A particle in a polyiamond of 26 triangles

·· ·· ·· ▲A ▼B ▲C ▼D ▲E
·· ·· ▲F ▼G ▲H ▼I ▲J ▼K
▼L ▲M ▼N ▲O ▼P ▲Q ▼R ▲S
·· ▼T ▲U ▼V ▲W ▼X ▲Y ▼Z

These equilateral triangles of side 1 are joined along their common edges. Bound the lowest eigenvalue λ₁ of the continuum −∇² with hard walls. Where is the particle?

Bounds are rounded outwards (lower ones down, upper ones up), and the tabulated levels μ are rounded down. Gaps come from the printed bounds.

The area is 13√3/2, so Faber–Krahn gives λ₁ ≥ 1.613. Along the three lattice directions, chord lengths ℓ are at most (4, 4, 4) in P, Q, R and X; (4, 4, 3) in A, B, C, G, H, I, J, N, O, V and W; (4, 3, 3) in F. Each chord costs at least π²/ℓ², |∇ψ|² is 2/3 of the three squared derivatives' sum, and no triangle, listed or not, has a smaller Σ1/ℓ² than the first, so λ₁ ≥ (2π²/3)(1/16 + 1/16 + 1/16) ≥ 1.233.

Crouzeix–Raviart functions are linear on each triangle and match only at edge midpoints. Their lowest level μ obeys μu = 16u − 4s, where s sums u over the other edges of an edge's two triangles. By Collatz–Wielandt, the largest s/u for any positive u on the 32 inner edges bounds μ from below:

edge | u | s | s/u ≤
AB | 19 | 37 + 30 = 67 | 3.527
AG | 37 | 19 + 42 + 71 = 132 | 3.568
BC | 30 | 19 + 29 + 59 = 107 | 3.567
CD | 29 | 30 + 59 + 13 = 102 | 3.518
CI | 59 | 30 + 29 + 82 + 70 = 211 | 3.577
DE | 13 | 29 + 16 = 45 | 3.462
EK | 16 | 13 + 43 = 56 | 3.500
FG | 42 | 37 + 42 + 71 = 150 | 3.572
FN | 42 | 42 + 42 + 66 = 150 | 3.572
GH | 71 | 37 + 42 + 82 + 93 = 254 | 3.578
HI | 82 | 59 + 71 + 93 + 70 = 293 | 3.574
HP | 93 | 71 + 82 + 88 + 91 = 332 | 3.570
IJ | 70 | 59 + 82 + 43 + 65 = 249 | 3.558
JK | 43 | 16 + 70 + 65 = 151 | 3.512
JR | 65 | 70 + 43 + 75 + 44 = 232 | 3.570
LM | 18 | 42 + 22 = 64 | 3.556
MN | 42 | 42 + 18 + 22 + 66 = 148 | 3.524
MT | 22 | 18 + 42 + 16 = 76 | 3.455
NO | 66 | 42 + 42 + 88 + 63 = 235 | 3.561
OP | 88 | 93 + 66 + 63 + 91 = 313 | 3.557
OV | 63 | 66 + 88 + 33 + 38 = 225 | 3.572
PQ | 91 | 93 + 88 + 75 + 67 = 323 | 3.550
QR | 75 | 65 + 91 + 67 + 44 = 267 | 3.560
QX | 67 | 91 + 75 + 39 + 34 = 239 | 3.568
RS | 44 | 65 + 75 + 17 = 157 | 3.569
SZ | 17 | 44 + 15 = 59 | 3.471
TU | 16 | 22 + 33 = 55 | 3.438
UV | 33 | 63 + 16 + 38 = 117 | 3.546
VW | 38 | 63 + 33 + 39 = 135 | 3.553
WX | 39 | 67 + 38 + 34 = 139 | 3.565
XY | 34 | 67 + 39 + 15 = 121 | 3.559
YZ | 15 | 17 + 34 = 51 | 3.400

So μ ≥ 16 − 4×254/71 = 120/71, from GH. Liu's bound 1/λ₁ ≤ 1/μ + (0.1893h)² allows for what such functions miss on triangles of side h. With h = 1 it gives λ₁ ≥ 1.593. From above, take a continuous piecewise linear ψ with these values on the lattice with h = 1/2, where dots lie on the wall:

                 ·   ·   ·   ·   ·
               ·   5   7   6   4   ·
             ·   8  12  13   9   4   ·
           ·   9  16  18  15   7   ·
 ·   ·   ·   9  16  20  19  12   ·
   ·   2   7  14  19  19  15   8   ·
     ·   4   9  14  16  14  10   4   ·
       ·   4   7   8   8   7   4   ·
         ·   ·   ·   ·   ·   ·   ·

With Σψ² = 5156 and Σψψ′ = 13674 over neighbouring pairs, λ₁ ≤ 32(15468 − 13674)/(15468 + 13674) ≤ 1.970. On finer meshes, the same two methods give:

h | edges | μ | lower | upper | gap/upper | time
1/2 | 142 | 1.839 | 1.809 | 1.960 | 7.7% | 30 ms
1/4 | 596 | 1.867 | 1.859 | 1.903 | 2.3% | 30 ms
1/8 | 2440 | 1.876 | 1.874 | 1.887 | 0.69% | 70 ms
1/16 | 9872 | 1.8789 | 1.8784 | 1.8824 | 0.21% | 0.9 s (also bounding λ₂ to λ₅)

Given λ₂ ≥ 4.1 from the last mesh, Lehmann–Goerisch with 1593 quartic functions narrows this to 1.8803393 ≤ λ₁ ≤ 1.8803480.

From the largest down, the probabilities in the best trial state, and in brackets those of the Crouzeix–Raviart eigenvector at h = 1 (both uncertified), are P 14.4% (14.2%), H 12.4% (12.0%), Q 10.6% (10.5%), O 9.3% (9.2%), I 8.9% (8.8%), R 6.0% (6.7%), J 5.6% (6.3%), G 5.1% (4.8%), N 4.3% (4.4%), X 4.2% (4.1%), V 3.9% (3.7%), C 3.0% (3.0%) and the other 14 together 12.3% (12.3%).